Rydberg blockade on an 11-site patch of the honeycomb lattice, at detuning Δ = 2

11 atoms sit on a triangular grid of spacing 1 (dots are empty):
 1   .   .   .
   2   3   .   4
 5   .   6   7
   8   9   .  10
11   .   .   .
A radius of 1.9 blockades 26 pairs. No such pair may be doubly excited. In units of half the Rabi frequency, H = −Σ σˣᵢ − Δk on the allowed configurations, where k counts excited atoms and Δ = 2. Bound the lowest energy E₀.

Bounds, including those on Hψ/ψ, ⟨k⟩ and the cliques' levels, are rounded outwards (lower ones down, upper ones up). Widths come from the printed bounds.

Keeping the blockade only inside the cliques {1,2,3}, {4,6,7,10}, {5,8,9,11} enlarges the space, which can only lower the energy. Each clique is then a superatom whose drive grows as √size, with lowest level −(2 + √(4 + 4×4))/2 > −3.237 and −(2 + √(4 + 4×3))/2 = −3, so E₀ ≥ −2×3.237 − 3 = −9.474.

Off-diagonal elements are ≤ 0, so E₀ ≥ min Hψ/ψ for any ψ > 0 (Barta). The N(k) configurations with k excitations leave at most F(k) atoms free to be excited. Take ψ = 0.81ᵏ. Then Hψ/ψ (last column) is lowest for an excited set that leaves the most free:
k | N | such a set | its free atoms | F | −k/0.81 − 2k − 0.81F ≥
0 | 1 | {} | {1…11} | 11 | −8.91
1 | 11 | {1} | {4,6…11} | 7 | −8.91
2 | 29 | {1,11} | {4,6,7,10} | 4 | −9.71
3 | 18 | {1,4,8} | {} | 0 | −9.71
So this ψ gives E₀ ≥ −9.71. From above, ψ = 1.1ᵏ weights the rows by N×1.21ᵏ ≈ 1, 13.3, 42.5, 31.9. The unrounded weights give ⟨k⟩ ≥ 2.18699, so E₀ ≤ −(2 + 2/1.1)⟨k⟩ ≤ −8.35.

Now let ψ be any function of k. Barta gives E₀ ≥ −9.56 if every ratio r(k) = ψ(k+1)/ψ(k) has F(k)r(k) ≤ 9.56 − 2k − k/r(k−1). Rounding each down:
  r(0) = 9.56/11 → 0.869
  r(1) = (9.56 − 2 − 1/0.869)/7 → 0.915
  r(2) = (9.56 − 4 − 2/0.915)/4 → 0.843
and finally 9.56 − 6 − 3/0.843 ≈ 0.0013 ≥ 0. This is a tridiagonal eigenproblem with squared off-diagonals (k+1)F(k) = 11, 14, 12. Rayleigh's upper bound replaces F(k) by its mean (k+1)N(k+1)/N(k), giving 11, 2²×29/11 ≈ 10.5, 3²×18/29 ≈ 5.59.

Or each excited atom brings its own factor:
atoms | neighbours | factor | true occupation ≈
1, 11 | 1: {2,3,5} | 1 | 0.47
4, 10 | 4: {6,7,10} | 0.87 | 0.30
2, 8 | 2: {1,3,5,6,8} | 1 | 0.16
7 | 7: {3,4,6,9,10} | 0.78 | 0.10
3, 9 | 3: {1,2,5,6,7,9} | 0.88 | 0.11
5 | 5: {1,2,3,8,9,11} | 0.25 | 0.01
6 | 6: {2,3,4,7,8,9,10} | 0.78 | 0.04
Of the 59 configurations, none is worse than the first of these three:
  none excited, all free: −4×1 − 2×0.88 − 2×0.87 − 0.25 − 2×0.78 ≥ −9.310
  {5} excited, {4,6,7,10} free: −2 − 1/0.25 − 2×0.87 − 2×0.78 ≥ −9.300
  {1,11} excited, {4,6,7,10} free: −4 − 2/1 − 2×0.87 − 2×0.78 ≥ −9.300
So E₀ ≥ −9.310, against −9.71 with one factor.

Barta's and Rayleigh's bounds, each optimized separately, with parameters counted after symmetry and widths relative to the 2.7114 that driving provably gains below −6:
  ψ(k), from the two tridiagonal eigenvalues (3 parameters): [−9.5579, −8.3996], 43%
  a factor per excited atom (7 parameters): [−9.2910, −8.6800], 23%
  × a function of k (9 parameters): [−9.0949, −8.6841], 15%
  × a factor per free atom (14 parameters): [−8.7727, −8.7103], 2.3%
  × pair factors at distance 2 in the blockade graph (21 parameters): [−8.7445, −8.7110], 1.2%
  eigenvector (all 59 configurations): [−8.7115, −8.7114]

Eigenvectors also give E₀ ≥ −8.1623 at Δ = 1.75 and −9.2817 at 2.25. By concavity in Δ, the ground state's ⟨k⟩ lies between 4(8.7114 − 8.1623) = 2.1964 and 4(9.2817 − 8.7114) = 2.2812. So a measurement finds one of the 18 maximum independent sets with probability ≥ ⟨k⟩ − 2 ≥ 0.1964 (numerically 0.42).